Using the spin of an open shell in a 2-RDM bound: 7 electrons in 6 orbitals of CH₂=CHCH₂···H···CH₂OH with H1 1.13 Å from C2 and 1.80 Å from C10

The reacting complex CH₂=CHCH₂···H···CH₂OH, with H1 1.13 Å from C2 and 1.80 Å from C10, in a straight line. Bond lengths in Å: C10–H13 1.10. We keep 7 electrons in 6 atom-centred combinations of ROHF/6-31G orbitals of the doublet, and freeze the other 34. They are 1 = sp(C10→H13), 2 = s(H13), 3 = s(H1), 4 = sp(C2→H1), 5 = p(O), 6 = sp(C10).

H = Σ h_pq E_pq + ½ Σ (pq|rs)(E_pq E_rs − δ_qr E_ps), where E_pq = a_p†a_q + b_p†b_q, and a and b annihilate up and down electrons. Our bounds are for this finite model, defined by these rounded integrals, with h_pq = h_qp, (pq|rs) = (qp|rs) = (rs|pq) and all others zero. Repulsion integrals under 2 were replaced by their mean field. All energies are in millihartree.
h11 = −2699, h22 = −2107, h33 = −2121, h44 = −1809, h55 = −2493, h66 = −2565, h12 = −418, h13 = −23, h14 = −4, h15 = −65, h16 = −72, h23 = −11, h24 = 2, h25 = 9, h26 = 4, h34 = −429, h35 = −8, h36 = −133, h45 = 5, h46 = 10, h56 = 72
(11|11) = 809, (11|22) = 493, (11|33) = 291, (11|44) = 192, (11|55) = 321, (11|66) = 595, (22|22) = 813, (22|33) = 218, (22|44) = 160, (22|55) = 239, (22|66) = 356, (33|33) = 860, (33|44) = 489, (33|55) = 203, (33|66) = 357, (44|44) = 765, (44|55) = 153, (44|66) = 220, (55|55) = 783, (55|66) = 328, (66|66) = 641
(12|12) = 13, (15|15) = 2, (16|16) = 62, (26|26) = 7, (34|34) = 13, (36|36) = 7, (56|56) = 3
(11|12) = 7, (11|14) = 5, (11|15) = −12, (11|16) = 3, (11|23) = −3, (11|24) = 2, (11|25) = 2, (11|26) = 4, (11|36) = −19, (11|46) = 13, (11|56) = 3, (22|12) = 22, (22|13) = 2, (22|14) = 2, (22|15) = −5, (22|16) = −4, (22|23) = −6, (22|24) = 3, (22|25) = 2, (22|26) = −25, (22|36) = −6, (22|46) = 4, (33|13) = −7, (33|16) = 28, (33|23) = −3, (33|24) = −3, (33|26) = 14, (33|34) = 20, (33|35) = −2, (33|36) = −8, (33|46) = −3, (33|56) = 4, (44|13) = −5, (44|16) = 13, (44|24) = −5, (44|26) = 7, (44|34) = −3, (44|35) = −2, (44|36) = −9, (44|45) = 2, (44|46) = 3, (55|12) = −5, (55|13) = 2, (55|15) = −3, (55|16) = −15, (55|25) = 4, (55|26) = 2, (55|36) = −5, (55|46) = 2, (55|56) = 4, (66|12) = −12, (66|14) = 3, (66|15) = −5, (66|16) = 18, (66|23) = −2, (66|26) = 19, (66|36) = −10, (66|46) = 12, (66|56) = 7
(12|16) = 2, (12|26) = −3, (13|16) = −4, (14|16) = 2, (16|36) = 4, (16|56) = 2, (34|36) = −2

How cheaply can we narrow the window on the energy E of the lowest doublet, and how much comes from its spin alone? The variational 2-RDM (two-electron reduced density matrix) lower bound, or bootstrap, is a semidefinite program. Its unknowns are the one- and two-body moments (expectation values), and it minimizes ⟨H⟩ under conditions that the true state meets. The moments that it finds, the minimizer, need not be those of any state. They can be taken real, and averaged over spin rotations. For an open shell, averaging over rotations makes the program smaller but the bound weaker. We start with the sum rules ⟨N⟩ = 7, ⟨E_pq N⟩ = 7⟨E_pq⟩ and ⟨S²⟩ = ¾, and with ⟨O†O⟩ ≥ 0 for every O that removes two electrons (the P condition), adds two (Q) or moves one (G). Our plan from the start is to take the state with Sz = S in place of the average over rotations. In the first step we compare that with some cheap conditions, and then we set a target for the gap. At each later step we try further conditions, going on to larger ones, up to a limit, if none gains much. We shortlist them by their results, and from that list keep the cheapest that meets the target, or else the cheapest that gains at least three quarters as much as the best.

For orbital 1, say, α1 = a1†a1, β1 = b1†b1, α1′ = 1 − α1, n1 = E11, m1 = 2 − n1, q1 = n1 − 1, and S1 is its spin. A configuration lists the number of electrons in each orbital. The upper bound comes from a trial state, here the lowest doublet eigenvector, at −11170.788. Its main configurations, with their weights rounded down, are 111121 29.4%, 110221 13.3%, 201121 13.1%, 021121 7.8%, 112021 7.3%, 200221 6.2%. Numbers are computed in floating point unless they are called proved. Proved bounds are rounded outwards. Unproved energies and gains can be off by 1 in their last digit, as we round them so that they add up. Working uses the printed numbers, an expectation value given without working uses the unrounded moments, and a 0 may be a small number rounded.

Step 1. P, Q and G give −11174.224, which leaves a gap of 3.436. We show a few of the moments, rounded, in units of 10⁻⁴. We mostly pick ones that differ a lot from the trial state's, or that a test below depends on.
moment | meaning | trial state | minimizer
S1·S2 | spin correlation of sp(C10→H13) and s(H13) | −4257 | −4292
S1·S6 | spin correlation of sp(C10→H13) and sp(C10) | 173 | 323
S2·S6 | spin correlation of s(H13) and sp(C10) | −157 | −275
S3·S6 | spin correlation of s(H1) and sp(C10) | −498 | −599
S4·S6 | spin correlation of sp(C2→H1) and sp(C10) | 417 | 492
E63 | an electron from s(H1) to sp(C10) | 2682 | 2755
E61² | a pair from sp(C10→H13) to sp(C10) | 16 | −37
Against the trial state, the minimizer changes the terms of H that move no electrons by −4.08. Among the others, it saves most on moving an electron from s(H1) to sp(C10) (−2.87).

In this step we search separately for inequalities that involve the total spin, and reserve up to two numbered tests for them, even if other kinds of test promise more. To find the other numbered tests, we scan thousands of simple inequalities and equations at the minimizer, and pick a few that it breaks, favouring short ones with a large estimated gain. For contrast, we sometimes add one that it meets.

(1) Let T = S3 + S4 + S6, the spin of s(H1), sp(C2→H1) and sp(C10), and R = S − T. They must couple to spin ½, so T·S = ½(S² + T² − R²) is 0 if T² = 0, and otherwise has these ranges: T² = ¾, −¼ to ¾; T² = 2, −½ to 1; T² = 15/4, −¾ to 5/4. So T² − T·S ≥ 0.
⟨T·R⟩ = ⟨S1·S3 + S2·S3 + S3·S5 + S1·S4 + S2·S4 + S4·S5 + S1·S6 + S2·S6 + S5·S6⟩ = −40 + 31 + (−15) + 13 + (−12) + 23 + 323 + (−275) + (−61) = −13
With T·S = T² + T·R, ⟨T² − T·S⟩ = ⟨−T·R⟩ = 13, so it holds. The trial state gives 36.

Erdahl's T1 condition is ⟨O†O + OO†⟩ ≥ 0 for any sum O of products of three annihilators. The three-body terms cancel.
(2) This tests the amplitude for moving an electron from p(O) to sp(C10→H13) with the T1 operators u = a1a2b6, v = a2a5b6 and w = b1a2a6, writing (u,v) for ⟨u†v + vu†⟩.
(u,u) = ⟨α1α2β6 + α1′α2′β6′⟩ = ⟨¼ + ¼ q1q2 + ¼ q1q6 + ¼ q2q6 + ⅓ S1·S2 − ⅓ S1·S6 − ⅓ S2·S6⟩ = 22
(v,v) = ⟨α2α5β6 + α2′α5′β6′⟩ = ⟨¼ + ¼ q2 + ¼ q6 − ¼ q2m5 + ¼ q2q6 − ¼ m5q6 + ⅓ S2·S5 − ⅓ S2·S6 − ⅓ S5·S6⟩ = 2316
(w,w) = ⟨β1α2α6 + β1′α2′α6′⟩ = ⟨¼ + ¼ q1q2 + ¼ q1q6 + ¼ q2q6 − ⅓ S1·S2 − ⅓ S1·S6 + ⅓ S2·S6⟩ = 2700
(u,v) = ⟨a1†a5 − a1†a5α2 − a1†a5β6⟩ = ⟨−⅙ E15q2 − ⅓ E15q6 + ⅙ E25E12 − ⅙ E65E16⟩ = −246
(u,w) = ⟨−a1†b6†b1a6⟩ = ⟨⅔ S1·S6⟩ = 215
(v,w) = ⟨a6†b1†b6a5⟩ = ⟨⅙ E15 + ⅙ E15q6 + ⅓ E65E16⟩ = −57
For O = 18u + 2v − w, (O,O) = 324(22) + 4(2316) + 2700 + 72(−246) − 36(215) − 4(−57) = −6132, which is impossible. The trial state gives 2579.

T2 is like T1, but for products of a creator followed by two annihilators. Braces limit O to some orbitals. Three sets in braces give the orbitals for each of O's three factors. Doublet or quartet limits O to that spin. We can ask that a few orbitals have a positive reduced density matrix, with only the electron numbers and spins that the other orbitals can complete. Its higher moments are new unknowns, shared with any other condition on those orbitals.
A condition's cost is its number of Lagrange multipliers: one for an equation or inequality, and r(r + 1)/2 for each spin block with r rows, which makes 2034 for P, Q and G. Its least eigenvalue is that of its matrix at the current minimizer, in the moments' units, with a row for each distinct product of operators. Its gain is the rise in the bound when we add it and solve again. A density matrix has a row for each allowed state. Higher moments are chosen to make the least eigenvalue as large as possible, even where kept conditions share them.
Instead of averaging over rotations, we can take the member |ψ⟩ of the multiplet with Sz = S. Its up and down moments are then separate unknowns, the sum rules say that N↑ − 4, N↓ − 3 and S₊ = Σ a_p†b_p annihilate it, and each block has one change in Sz instead of one spin.
To search for good orbitals for a type of condition, we estimate the gains of many choices, solve with up to three of the most promising, and list the best. Other candidates may just take the orbitals of a numbered test. In all we solve with 15 conditions, and list 7.
condition | cost | least eigenvalue | gain
(1) alone | 1 | – | 0.000
T1 on {2}{6}{1,5} | 13 | −35 | 0.419
density matrix of {1,2,6} | 104 | −3.9 | 0.634
quartet T2 on {1,2,5,6} | 300 | −15 | 0.615
T2 on {1,2,6} | 423 | −39 | 0.322
T1 on {1,2}{1,2,3,5}{1,3,5,6} | 510 | −45 | 1.378
P, Q and G for Sz = S | 5772 | – | 2.749
Taking Sz = S gains most in this table, but we put a low cap on the others' cost. Adding all of T1 instead would gain 2.742 at a cost of 2695. As planned, we take Sz = S from now on, and the gap falls to 0.687. We set a target of 0.15.

Step 2.
moment | meaning | trial state | minimizer
α3 − β3 | spin density of s(H1) | −332 | −356
α4 − β4 | spin density of sp(C2→H1) | 1034 | 1066
S1·S4 | spin correlation of sp(C10→H13) and sp(C2→H1) | 10 | −12
S2·S4 | spin correlation of s(H13) and sp(C2→H1) | −10 | 13
E63 | an electron from s(H1) to sp(C10) | 2682 | 2703

The negative eigenvalues of the whole T2 matrix, over spin orbitals, add up to −757 in those units, with most weight on products of the orbitals 6†34 (3%), 3†46 (3%), 4†36 (3%) and 3†36 (3%).

(3) In a doublet, the spins of s(H13) and sp(C10) are correlated equally along every axis, since 3 S2z S6z − S2·S6 has spin 2, which can't couple ½ to ½.
⟨3 S2z S6z − S2·S6⟩ = ⟨½ α2α6 − ½ β2α6 − ½ α2β6 + a2†b6†b2a6 + ½ β2β6⟩ = ½(4183) − ½(4392) − ½(441) + 118 + ½(400) = −7, which is impossible.

Spin-resolved P, Q and G count only the part of O|ψ⟩ whose spin equals its Sz = M ≥ 0. With O′ = [S₊, O] and O″ = [S₊, O′], its squared norm is ⟨O†O⟩ − ⟨O′†O′⟩/(2M + 2) + ⟨O″†O″⟩/(2(2M + 2)(2M + 3)). The quadrupole sum rules say that all two-body operators of spin 2 have zero expectation in a doublet.
We solve with 11 conditions, and list 8.
condition | cost | least eigenvalue | gain
T2 on {1,2} | 116 | 10 | 0.000
quadrupole sum rules | 120 | – | 0.066
density matrix of {3,4,6} | 218 | – | 0.119
T2 on {1,3,4,6}†{3,4}{3,4} | 440 | −3.9 | 0.011
density matrices of {1,2,6}, {1,3,6} and {3,4,6} | 654 | – | 0.205
spin-resolved P | 786 | −2.6 | 0.013
spin-resolved Q | 786 | −1.6 | 0.031
spin-resolved G | 3294 | −7.2 | 0.209
We keep the density matrices of {1,2,6}, {1,3,6} and {3,4,6}, and the gap falls to 0.482.

Step 3.
moment | meaning | trial state | minimizer
α3 − β3 | spin density of s(H1) | −332 | −349
α4 − β4 | spin density of sp(C2→H1) | 1034 | 1059
S2·S4 | spin correlation of s(H13) and sp(C2→H1) | −10 | −2
S3·S6 | spin correlation of s(H1) and sp(C10) | −498 | −517
E63 | an electron from s(H1) to sp(C10) | 2682 | 2697

The negative eigenvalues of T2 add up to −568, led by 2†12 (3%), 1†12 (3%), 4†34 (3%) and 3†34 (3%).

We solve with 8 conditions, and list 6.
condition | cost | least eigenvalue | gain
T2 on {1,2} | 116 | 9.8 | 0.000
quadrupole sum rules | 120 | – | 0.081
density matrix of {1,2,3} | 218 | – | 0.008
spin-resolved Q | 786 | −1.3 | 0.019
spin-resolved P | 786 | −2.5 | 0.012
spin-resolved G | 3294 | −5.0 | 0.120
The last addition has raised the gain of the quadrupole sum rules from 0.066 to 0.081. We keep spin-resolved G, and the gap falls to 0.362.

Step 4. The unit is now 10⁻⁵.
moment | meaning | trial state | minimizer
α4 − β4 | spin density of sp(C2→H1) | 10336 | 10502
α6 − β6 | spin density of sp(C10) | 86261 | 86137
S1·S4 | spin correlation of sp(C10→H13) and sp(C2→H1) | 101 | 35
S2·S4 | spin correlation of s(H13) and sp(C2→H1) | −101 | −22
E63 | an electron from s(H1) to sp(C10) | 26818 | 26930
Against the trial state, the minimizer changes the terms of H that move no electrons by −0.19. Among the others, it saves most on moving an electron from s(H1) to sp(C10) (−0.44).

The negative eigenvalues of T1 add up to −782, led by 126 (9%), 346 (8%), 134 (6%) and 234 (5%). Those of T2 add up to −3660, led by 2†12 (3%), 1†12 (3%), 6†12 (3%) and 2†34 (3%).

(4) In a doublet, the spins of sp(C10→H13) and s(H13) are correlated equally along every axis, since S1·S2 − 3 S1z S2z has spin 2, which can't couple ½ to ½.
⟨S1·S2 − 3 S1z S2z⟩ = ⟨−½ α1α2 + ½ β1α2 + ½ α1β2 − a1†b2†b1a2 − ½ β1β2⟩ = −½(1891) + ½(28786) + ½(30381) − 28388 − ½(506) = −3, which is impossible.

T2′ extends T2 by letting each of its two squares add its own single annihilators, on any of the same orbitals, to O.
We solve with 20 conditions, and list 12. From a long list like this one we also drop some at random, but never the best of all.
condition | cost | least eigenvalue | gain
density matrix of {1,4} | 26 | – | 0.000
T2 on {1,2} | 116 | 95 | 0.000
quadrupole sum rules | 120 | – | 0.065
T2′ on {1,2} | 216 | 27 | 0.000
density matrix of {1,2,3} | 218 | – | 0.005
T1 on {1,2,3,6} | 620 | −23 | 0.040
density matrices of {1,2,3}, {1,2,4} and {1,2,5} | 654 | – | 0.007
spin-resolved Q | 786 | −7.5 | 0.011
spin-resolved P | 786 | −7.0 | 0.004
density matrices of {1,2,3}, {1,2,4}, {1,2,5} and {1,3,4} | 872 | – | 0.011
T2′ on {1,2,3,4,6}†{3,4}{3,4} | 1290 | −3.9 | 0.000
T1 on {1,2,3,5,6} | 2660 | −29 | 0.120
We keep T1 on {1,2,3,5,6}, and the gap falls to 0.242.

Step 5.
moment | meaning | trial state | minimizer
α4 − β4 | spin density of sp(C2→H1) | 10336 | 10380
α6 − β6 | spin density of sp(C10) | 86261 | 86172
S1·S3 | spin correlation of sp(C10→H13) and s(H1) | −178 | −218
S2·S3 | spin correlation of s(H13) and s(H1) | 108 | 141
E63 | an electron from s(H1) to sp(C10) | 26818 | 26876

The negative eigenvalues of T1 add up to −560, led by 346 (7%), 126 (6%), 134 (6%) and 234 (6%). Those of T2 add up to −2820, led by 4†34 (4%), 3†34 (4%), 2†12 (4%) and 1†12 (3%).

(5) In a doublet, the spins of sp(C2→H1) and sp(C10) are correlated equally along every axis, since S4·S6 − 3 S4z S6z has spin 2, which can't couple ½ to ½.
⟨S4·S6 − 3 S4z S6z⟩ = ⟨−½ α4α6 + ½ β4α6 + ½ α4β6 − a4†b6†b4a6 − ½ β4β6⟩ = −½(56913) + ½(48860) + ½(5763) − (−2794) − ½(3343) = −22.5, which is impossible.

We solve with 12 conditions, and list 9.
condition | cost | least eigenvalue | gain
quadrupole sum rules | 120 | – | 0.049
density matrix of {1,2,3} | 218 | – | 0.003
spin-resolved Q | 786 | −4.4 | 0.005
spin-resolved P | 786 | −5.8 | 0.002
density matrices of {1,2,3}, {1,2,4}, {1,2,5} and {1,3,4} | 872 | – | 0.007
T2 on {1,2,3} | 1422 | 37 | 0.000
T1 on {1,3,4,5,6} | 2660 | −21 | 0.058
T2′ on {1,3,4,6}†{2,3,4}{2,3,4} | 3578 | −7.7 | 0.008
all of T1 | 8610 | −40 | 0.173
We keep all of T1, and the gap falls to 0.069.

That meets the target. All three spin-resolved conditions and the quadrupole sum rules, in place of our additions, would leave 0.390. Leaving out each addition in turn would lose 0.006, 0.008, 0.000 and 0.173. So spin-resolved G, the costliest that the target can spare, could now be dropped, which would save 3294 and leave a gap of 0.077. For comparison, P, Q and G for Sz = S would leave 0.085 with all of T1 at a cost of 8610, or 0.002 with all of T2′ at a cost of 109632.

For the conditions that we kept, the Lagrange multipliers write H as a constant plus terms with nonnegative expectation values (a sum-of-squares certificate, too long to print). Rounding them and the trial state, checking in exact arithmetic and rounding the result outwards proves −11170.857 ≤ E ≤ −11170.787.
Evaluating the certificate in the trial state shows where the remaining gap is, rounded so as to add up: 0.007 in Q, 0.002 in G, 0.004 in the density matrices of {1,2,6}, {1,3,6} and {3,4,6}, 0.026 in spin-resolved G and 0.030 in all of T1. The other conditions have under 0.001 each.